Ising model on the fcc lattice, with J₁, J₂ and Y

The infinite fcc lattice consists of the integer points (x, y, z) with x + y + z even, with metric R² = x² + y² + z². Each site has a spin σ = ±1, and H = Σ J σᵢσⱼ + Σ Y σᵢσⱼσₖσₗ, counting each pair once, with couplings labelled by symmetry class. Y acts on every image of the regular tetrahedron (0,0,0), (1,1,0), (1,0,1), (0,1,1) (2 per site).

class | R² | example | pairs per site
1 | 2 | (0,0,0) to (1,1,0) | 6
2 | 4 | (0,0,0) to (2,0,0) | 3

Bound the ground-state energy per site, E₀, for (J₁, J₂, Y) = (3, 1, 1), (4, 3, −1) and (3, 1, −1).

With spatial averages C = ⟨σᵢσⱼ⟩ and U = ⟨σᵢσⱼσₖσₗ⟩, the energy per site is E = 6J₁C₁ + 3J₂C₂ + 2YU. An inequality that holds in every state of a small cluster can be averaged over all the cluster's symmetry images. That makes it a linear constraint on these moments in any configuration, periodic or not. Below, a, b, c, … are the values on a cluster's sites, in order, and brackets give the classes of their pairs. Each step adds a constraint that the last optimum violates, and minimizes E again. The steps were picked from a wider search, with the final certificate known.

For (3, 1, 1), E = 18C₁ + 3C₂ + 2U. Term by term, E ≥ −23 at the moments (C₁, C₂, U) = (−1, −1, −1).
On the equilateral triangle a (0,0,0), b (1,1,0), c (1,0,1) [all pairs in class 1], ⟨(a+b+c)²⟩ = 3 + 6C₁ ≥ 1, as the sum is odd, so L₁ = 1 + 3C₁ ≥ 0. It was −2 at the last optimum; now linear programming gives E ≥ −11 at (−1/3, −1, −1).
On the right triangle a (0,0,0), b (2,0,0), c (1,1,0) [ac, bc in class 1; ab in 2], (a+b+c)² ≥ 1 gives L₂ = 1 + 2C₁ + C₂ ≥ 0. It was −2/3; now E ≥ −9 at (−1/3, −1/3, −1).
On the regular tetrahedron a (0,0,0), b (1,1,0), c (1,0,1), d (0,1,1) [all pairs in class 1; abcd in U], ⟨(1−a)(1−b)(1−c)(1−d) + (1+a)(1+b)(1+c)(1+d)⟩ = 2 + 12C₁ + 2U, so L₃ = 1 + 6C₁ + U ≥ 0. It was −2; now E ≥ −5 at (−1/3, −1/3, 1).
The certificate is E + 5 = 3L₂ + 2L₃, in which no term is negative. From above, a search of periodic cells suggests σ = −1 only where x + y − z ≡ 0 mod 4 (2-site cell, L1₁ order). Per cell 6 of 12 and 6 of 6 pairs are antiparallel, and the moments are (0, −1, −1), so E₀ = −5.
Relative to the ordering energy (a uniformly random configuration’s energy minus this one’s), 5, the gap went 360%, 120%, 80%, 0, and dropping one constraint reopens it to 40% (L₂) or 80% (L₃). The simpler choice of σ = +1 everywhere has moments (1, 1, 1), so the certificate's nonzero terms are L₂ = 4 and L₃ = 8, and it lies 3·4 + 2·8 = 28 above the lower bound.

For (4, 3, −1), E = 24C₁ + 9C₂ − 2U. With L₁ to L₃, E ≥ −13 at (−1/3, −1/3, 1).
On a (1,−1,0), b (0,0,0), c (2,0,0), d (1,1,0), e (1,0,1) [ab, ac, ae, bd, be, cd, ce, de in 1; ad, bc in 2], ⟨(a+b+c+d+e)²⟩ = 5 + 16C₁ + 4C₂ ≥ 1, so L₄ = 1 + 4C₁ + C₂ ≥ 0. It was −2/3; now E ≥ −11 at (0, −1, 1).
The certificate is E + 11 = 6L₄ + 3(1 + C₂) + 2(1 − U). Take σ = −1 only at (0,0,0), (1,1,0), (1,0,3), (0,1,3), with periods (2,2,0), (2,0,2), (0,2,2) (8-site cell). Per cell 24 of 48 and 24 of 24 pairs are antiparallel, which matches the optimum, so E₀ = −11.
Relative to the ordering energy, 11, the gap went 18%, 0, and dropping one constraint reopens it to 18% (L₄). For general couplings the multipliers are 3J₁/2 on L₄, (6J₂ − 3J₁)/2 on (1 + C₂) and −2Y on (1 − U). Varying J₂ alone, the proof holds for J₂ ≥ 2. Below 2 the structure is beaten by σ = −1 only where 2x + z ≡ 0, 1 mod 4 (4-site cell, chalcopyrite-like order), with moments (−1/3, 1/3, 1).

For (3, 1, −1), E = 18C₁ + 3C₂ − 2U. With L₁ to L₄, E ≥ −7 at (−1/3, 1/3, 1).
The certificate is E + 7 = 2L₁ + 3L₄ + 2(1 − U). Take σ = −1 only where 2x + z ≡ 0, 1 mod 4 (4-site cell, chalcopyrite-like order). Per cell 16 of 24 and 4 of 12 pairs are antiparallel, which matches the optimum, so E₀ = −7.
Relative to the ordering energy, 7, dropping one constraint reopens the gap to 29% (L₄). Dropping just L₁ costs nothing. As C₂ = 1/3 − (4/3)L₁ + L₄, any configuration within ε of E₀ has 1/3 − (2/3)ε ≤ C₂ ≤ 1/3 + (1/3)ε.

The searches whose results were kept took 0.03 s, with candidate clusters and inequalities already listed.